Contact forces on a line: energy bounds for ABCD with masses 1 : 4 : 2 : 3

Particles on a continuous line, at zero total momentum, have H = Σpᵢ²/2mᵢ − Σgᵢⱼ δ(xᵢ − xⱼ), with ħ = 1, masses m_A = 1, m_B = 4, m_C = 2 and m_D = 3, and couplings g_AB = 1, g_AC = 0, g_AD = 1, g_BC = 4, g_BD = 0 and g_CD = 1. Bound the bottom E of the spectrum of ABCD, and test its stability.

Bounds given as decimals are rounded outwards (lower ones down, upper ones up), and decimal values of ε down. Percentages come from the printed numbers.

Pairs. If the kinetic energy is shared out as Σaᵢⱼpᵢⱼ², with pᵢⱼ conjugate to xᵢ − xⱼ, each attractive pair contributes at least −g²/4a. With μ the reduced mass, the naive a = 1/(6μ) drops the pairs' overall motion, and Hall and Post's a = (mᵢ + mⱼ)/(2μΣm) does not. Their optimized version also mixes spectators' momenta into each pᵢⱼ (particles are numbered alphabetically). Percentages are gaps to the best upper bound, relative to its size.
The attractive pairs AB, AD, BC and CD get a = (5/24, 2/9, 1/8, 5/36) and E ≥ −6/5 − 9/8 − 32 − 9/5 = −289/8 (182%), or a = (5/16, 4/15, 9/40, 5/24) and E ≥ −4/5 − 15/16 − 160/9 − 6/5 ≥ −20.72 (62%). With p₁₂ = (p₁ − p₂)/2 − (557/1170)p₃ − (539/1755)p₄, p₁₄ = (p₁ − p₄)/2 − (939/3788)p₂ − (951/3788)p₃, p₂₃ = (p₂ − p₃)/2 + (41/250)p₁ + (29/250)p₄ and p₃₄ = (p₃ − p₄)/2 + (49/845)p₁ + (691/1690)p₂, the shares can be a = (0.3499, 0.3617, 0.3727, 0.2423), rounded down, and E ≥ −13.17 (2.9%).

Orderings. Cut space into the orderings of the particles, and split each contact's g into shares y and y′ for the two orderings that meet there. In one ordering, give the particles numbers u that step up by y from left to right. Completing the squares |∂ᵢΨ + 2mᵢuᵢΨ|², with Σmu shifted to 0, absorbs those shares and leaves the energy ε = −2[Σmu² − (Σmu)²/Σm], so E ≥ min ε. One choice is y = g/2. Another is Barta's, 2mᵢuᵢ = −∂ᵢ ln ψ for ψ = exp(−Σκᵢⱼ|xᵢ − xⱼ|) with κ = μg, and then ε is ψ's local energy. Mirror images are counted together.
Here κ = 4/5 (AB), 0 (AC), 3/4 (AD), 16/3 (BC), 0 (BD) and 6/5 (CD).
ordering | ε for y = g/2 | 2mu from ψ | its ε
ABCD | −149/5 | −31/20, −68/15, 62/15, 39/20 | −347/40
ABDC | −29/20 | −31/20, −68/15, −9/20, 98/15 | −579/40
ACBD | −84/5 | −31/20, −98/15, 92/15, 39/20 | −413/24
ACDB | −21/20 | −31/20, −98/15, 39/20, 92/15 | −413/24
ADBC | −281/20 | −31/20, −9/20, −68/15, 98/15 | −579/40
ADCB | −589/20 | −31/20, −9/20, −62/15, 92/15 | −245/24
BACD | −69/20 | −92/15, 1/20, 62/15, 39/20 | −9.61
BADC | −141/20 | −92/15, 1/20, −9/20, 98/15 | −15.41
BCAD | −501/20 | −92/15, 62/15, 1/20, 39/20 | −9.61
BDAC | −21/20 | −92/15, −39/20, 31/20, 98/15 | −413/24
CABD | −21/20 | −98/15, −31/20, 92/15, 39/20 | −413/24
CBAD | −449/20 | −98/15, 68/15, 1/20, 39/20 | −111/8
Halving is limited by ABCD, where u = (0, 1/2, 5/2, 3) and E ≥ −2[81/2 − 16²/10] = −149/5 (133%). Barta's choice is limited by ACBD, and gives E ≥ −413/24 (34%).

Best shares. Maximizing min ε, with y + y′ ≥ g at each contact, is a convex problem, whose solution is rounded here. The last column compares its multipliers with the orderings' probabilities in the best one-term trial state, each rounded so that they add up to 1.
ordering | y | ε | probability
ABCD | 0.047, 1.941, −0.696 | −12.92 | 0.147 / 0.156
ABDC | 0.268, 0.354, 1.696 | −12.92 | 0.069 / 0.062
ACBD | −0.754, 2.059, −0.301 | −12.91 | 0.160 / 0.139
ACDB | −0.755, 1.759, 0.301 | −12.92 | 0.063 / 0.051
ADBC | 0.636, −0.354, 2.046 | −12.91 | 0.161 / 0.162
ADCB | 0.564, −0.759, 1.954 | −12.91 | 0.135 / 0.150
BACD | 0.953, 0.999, −0.473 | −12.91 | 0.032 / 0.034
BADC | 0.732, −0.004, 1.473 | −12.92 | 0.018 / 0.014
BCAD | 1.991, −0.999, 0.436 | −12.92 | 0.075 / 0.090
BDAC | 0.301, 1.004, 0.755 | −12.92 | 0.015 / 0.012
CABD | 0.754, 1.305, −0.301 | −12.91 | 0.038 / 0.033
CBAD | 2.009, −0.305, 0.364 | −12.92 | 0.087 / 0.097
So E ≥ −12.92 (0.94%, 0.08 s).

Upper bounds. The state exp(−Σ c × gap between neighbours) is continuous if each rate c depends only on the two groups that the gap separates, and an ordering then has weight Π1/c, as does its mirror image.
Barta's ψ has c = 31/20 (A|BCD), 92/15 (B|ACD), 98/15 (C|ABD), 39/20 (D|ABC), 73/12 (AB|CD), 97/12 (AC|BD) and 2 (AD|BC), and the weighted mean of its unrounded ε gives E ≤ −12.56. Rates (1.5, 6.8, 6.3, 2.5, 6.8, 7.6, 2.6) give −12.75, and a sum of six such terms gives −12.80 (2.9 s).

Result. The same method bounds the fragments, whose energies are the break-up thresholds. For the whole cluster, −12.92 ≤ E ≤ −12.80. The thresholds obey E(BCD) ≥ −11.62, E(ABC) ≥ −11.10, E(BC) + E(AD) ≥ −11.05 and E(CD) + E(AB) ≥ −1.00, and the rest are no lower than the last, so ABCD is stable by at least 1.1.